The critical coupling of a confined well in two dimensions

(a) A particle in two dimensions is kept in r < 1, with ∂ψ/∂n = −4ψ at r = 1. It has H = p² − λv, with ħ = 1 and v = r⁴. Enclose the coupling λ₁ above which it has a negative level.
(b) Enclose the coupling λ₁ above which it has a negative level with angular momentum ℓ = 2. The rest is as in (a).
(c) Enclose the coupling λ₁ above which it has a negative level with angular momentum ℓ = 3. The rest is as in (a).

Bounds are rounded outwards (lower ones down, upper ones up), and β is rounded up. Gaps and percentages come from the rounded numbers as printed.

(a) The lowest state f is radial. Here ∇²f = f″ + f′/r, with weight r. The wall sets f′(1) = −4f(1). Let G invert f ↦ −∇²f; here Grⁿ = ((n + 6)/4 − rⁿ⁺²)/((n + 2)²). Then 1/λ₁ is the top eigenvalue of the positive Birman–Schwinger operator K = Gv. The trace of K is (Gv)(0) = 5/72, so λ₁ ≥ 72/5 = 14.4.

For f > 0 and g = Kf, −∇²g = vf, so Barta's inequality and the Rayleigh quotient of g give inf f/g ≤ λ₁ ≤ ∫vfg/∫vg². Integrals use ∫rⁿ = 1/(n + 2) with the weight.

With f = 3 − 2r², vf = 3r⁴ − 2r⁶ and g = (1/96)h, where h = 11 − 8r⁶ + 3r⁸.
  (11 − 8r⁶ + 3r⁸)(f/g − 16) = 112 − 192r² + 128r⁶ − 48r⁸ = (1 − r²)²[(1 − r²)(16 + 48r²) + 96] ≥ 0
  ∫vfh = 11/2 − 11/4 − 2 + 25/14 − 3/8 = 121/56
  ∫vh² = 121/6 − 44/3 + 33/7 + 32/9 − 12/5 + 9/22 = 40814/3465
So λ₁ ≥ 16 and λ₁ ≤ 96·(121/56)/(40814/3465) < 17.611.

By the trace, K's other eigenvalues are at most 5/72 − 20407/359370 ≤ 0.013 = β. This f has ∫vf² = 3/2 − 3/2 + 2/5 = 2/5, and Temple's inequality for K gives λ₁ ≥ (∫vfg − β∫vf²)/(∫vg² − β∫vfg) = (121/5376 − 0.013·(2/5))/(20407/15966720 − 0.013·(121/5376)) > 17.562.

So 17.562 ≤ λ₁ ≤ 17.611, a gap of 0.28% of λ₁ itself. Numerically (uncertified) λ₁ ≈ 17.5915. On the same scale the lower bounds 14.400, 16.000 and 17.562 miss it by 18%, 9.0% and 0.17%, and the upper by 0.11%.

(b) Writing ψ = r²e^(2iθ)f(r) makes f a radial function in 6 dimensions, with ∇²f = f″ + 5f′/r and weight r⁵. The wall sets f′(1) = −6f(1). Let G invert f ↦ −∇²f; here Grⁿ = ((n + 8)/6 − rⁿ⁺²)/((n + 2)(n + 6)). The trace of K is (Gv)(0) = 1/30, so λ₁ ≥ 30.

Integrals use ∫rⁿ = 1/(n + 6) with the weight.

With f = 4 − 3r², vf = 4r⁴ − 3r⁶ and g = (1/480)h, where h = 29 − 32r⁶ + 15r⁸.
  (29 − 32r⁶ + 15r⁸)(f/g − 40) = 760 − 1440r² + 1280r⁶ − 600r⁸ = (1 − r²)²[(1 − r²)(520 + 600r²) + 240] ≥ 0
  ∫vfh = 58/5 − 29/4 − 8 + 26/3 − 9/4 = 83/30
  ∫vh² = 841/10 − 116 + 145/3 + 512/11 − 40 + 225/26 = 67852/2145
So λ₁ ≥ 40 and λ₁ ≤ 480·(83/30)/(67852/2145) < 41.982.

By the trace, K's other eigenvalues are at most 1/30 − 16963/712140 ≤ 0.0096 = β. This f has ∫vf² = 8/5 − 2 + 9/14 = 17/70, and Temple's inequality for K gives λ₁ ≥ (∫vfg − β∫vf²)/(∫vg² − β∫vfg) = (83/14400 − 0.0096·(17/70))/(16963/123552000 − 0.0096·(83/14400)) > 41.879.

So 41.879 ≤ λ₁ ≤ 41.982, a gap of 0.25% of λ₁ itself. Numerically (uncertified) λ₁ ≈ 41.9518. On the same scale the lower bounds 30.000, 40.000 and 41.879 miss it by 28%, 4.7% and 0.17%, and the upper by 0.072%.

(c) Writing ψ = r³e^(3iθ)f(r) makes f a radial function in 8 dimensions, with ∇²f = f″ + 7f′/r and weight r⁷. The wall sets f′(1) = −7f(1). Let G invert f ↦ −∇²f; here Grⁿ = ((n + 9)/7 − rⁿ⁺²)/((n + 2)(n + 8)). The trace of K is (Gv)(0) = 13/504, so λ₁ ≥ 504/13 > 38.769.

Integrals use ∫rⁿ = 1/(n + 8) with the weight.

With f = 9 − 7r², vf = 9r⁴ − 7r⁶ and g = (1/112)h, where h = 11 − 14r⁶ + 7r⁸.
  (11 − 14r⁶ + 7r⁸)(f/g − 56) = 392 − 784r² + 784r⁶ − 392r⁸ = (1 − r²)(1 − r²)²(392 + 392r²) ≥ 0
  ∫vfh = 33/4 − 11/2 − 7 + 161/20 − 49/22 = 173/110
  ∫vh² = 121/12 − 154/9 + 77/10 + 49/6 − 98/13 + 7/4 = 3569/1170
So λ₁ ≥ 56 and λ₁ ≤ 112·(173/110)/(3569/1170) < 57.745.

By the trace, K's other eigenvalues are at most 13/504 − 39259/2266992 ≤ 0.0085 = β. This f has ∫vf² = 27/4 − 9 + 49/16 = 13/16, and Temple's inequality for K gives λ₁ ≥ (∫vfg − β∫vf²)/(∫vg² − β∫vfg) = (173/12320 − 0.0085·(13/16))/(3569/14676480 − 0.0085·(173/12320)) > 57.631.

So 57.631 ≤ λ₁ ≤ 57.745, a gap of 0.20% of λ₁ itself. Numerically (uncertified) λ₁ ≈ 57.7172. On the same scale the lower bounds 38.769, 56.000 and 57.631 miss it by 33%, 3.0% and 0.15%, and the upper by 0.048%.